Anticommutation bounds for the Γ model on a trivalent cage of 2 triangles, 2 quadrilaterals, 3 pentagons, 1 hexagon and 1 heptagon

With Pauli matrices X, Y, Z on 14 sites, H is the sum of
−YᵢZⱼ − ZᵢYⱼ on i–j = 1–3, 2–9, 4–5, 6–7, 8–10, 11–14, 12–13
−XᵢZⱼ − ZᵢXⱼ on i–j = 1–2, 3–4, 5–6, 7–8, 9–10, 11–12, 13–14
−XᵢYⱼ − YᵢXⱼ on i–j = 1–6, 2–3, 4–14, 5–13, 7–12, 8–9, 10–11
Bound its lowest eigenvalue E₀.

Bounds, including those on the stars' eigenvalues, are rounded outwards (lower ones down, upper ones up). Percentages come from the printed bounds.

The 42 terms alone give E₀ ≥ −42×1 = −42. If strings P anticommute in pairs, (Σ cP)² = Σ c². Split H into such groups, and add up their minima:
  −Y₁Z₃ − X₃Z₄ − X₂Y₃ ≥ −√3
  −Z₁Y₃ − X₁Z₂ − Y₁X₆ ≥ −√3
  −Y₂Z₉ − X₉Z₁₀ − X₈Y₉ ≥ −√3
  −Z₂Y₉ − Z₁X₂ − Y₂X₃ ≥ −√3
  −Y₄Z₅ − X₅Z₆ − Y₅X₁₃ ≥ −√3
  −Z₄Y₅ − Z₃X₄ − Y₄X₁₄ ≥ −√3
  −Y₆Z₇ − X₇Z₈ − Y₇X₁₂ ≥ −√3
  −Z₆Y₇ − Z₅X₆ − X₁Y₆ ≥ −√3
  −Y₈Z₁₀ − Z₉X₁₀ − Y₁₀X₁₁ ≥ −√3
  −Z₈Y₁₀ − Z₇X₈ − Y₈X₉ ≥ −√3
  −Y₁₁Z₁₄ − Z₁₃X₁₄ − X₄Y₁₄ ≥ −√3
  −Z₁₁Y₁₄ − X₁₁Z₁₂ − X₁₀Y₁₁ ≥ −√3
  −Y₁₂Z₁₃ − X₁₃Z₁₄ − X₅Y₁₃ ≥ −√3
  −Z₁₂Y₁₃ − Z₁₁X₁₂ − X₇Y₁₂ ≥ −√3
So E₀ ≥ −14×√3 ≥ −24.249.

Or split H into stars, each with half of each of one site's bonds. Their lowest eigenvalues are at least −1.708 for {1…14}, so E₀ ≥ −23.912.

From above, take a stabilizer state with Y₄Z₅ = Z₄Y₅ = X₁₃Z₁₄ = Z₁₃X₁₄ = X₁Y₆ = Y₁X₆ = X₂Y₃ = Y₂X₃ = X₇Y₁₂ = Y₇X₁₂ = X₈Y₉ = Y₈X₉ = X₁₀Y₁₁ = Y₁₀X₁₁ = +1. The other 28 terms average 0, as each anticommutes with one of these (Y₁Z₃ with X₁Y₆, Z₁Y₃ with X₁Y₆, Y₂Z₉ with X₂Y₃, Z₂Y₉ with X₂Y₃, Y₆Z₇ with Y₁X₆, Z₆Y₇ with X₁Y₆, Y₈Z₁₀ with X₈Y₉, Z₈Y₁₀ with X₈Y₉, …). So E₀ ≤ −14×1 = −14.

A Lanczos vector on 16,384 states certifies E₀ ≤ −20.81593. Relative to that upper bound, the groups are 16% off, the stars 15% and the stabilizer state 33%. A moment bound minimizes ⟨H⟩ requiring only ⟨O†O⟩ ≥ 0, for O in the span of 1 and:
  the 42 single Paulis (819 moments after symmetry, 0.2 s): E₀ ≥ −41.230, 98.1% off
  the 42 terms, knowing only which anticommute (Lovász): E₀ ≥ −24.249, 16% off
  the terms, with their true products (771 moments, 0.2 s): E₀ ≥ −24.197, 16% off

Uncertified means of each type of term:
term | Lovász | last relaxation | a ground state
YZ | 0.577 | 0.578 | 0.480
ZY | 0.577 | 0.574 | 0.478
XZ | 0.577 | 0.575 | 0.485
ZX | 0.577 | 0.577 | 0.490
XY | 0.577 | 0.572 | 0.523
YX | 0.577 | 0.580 | 0.518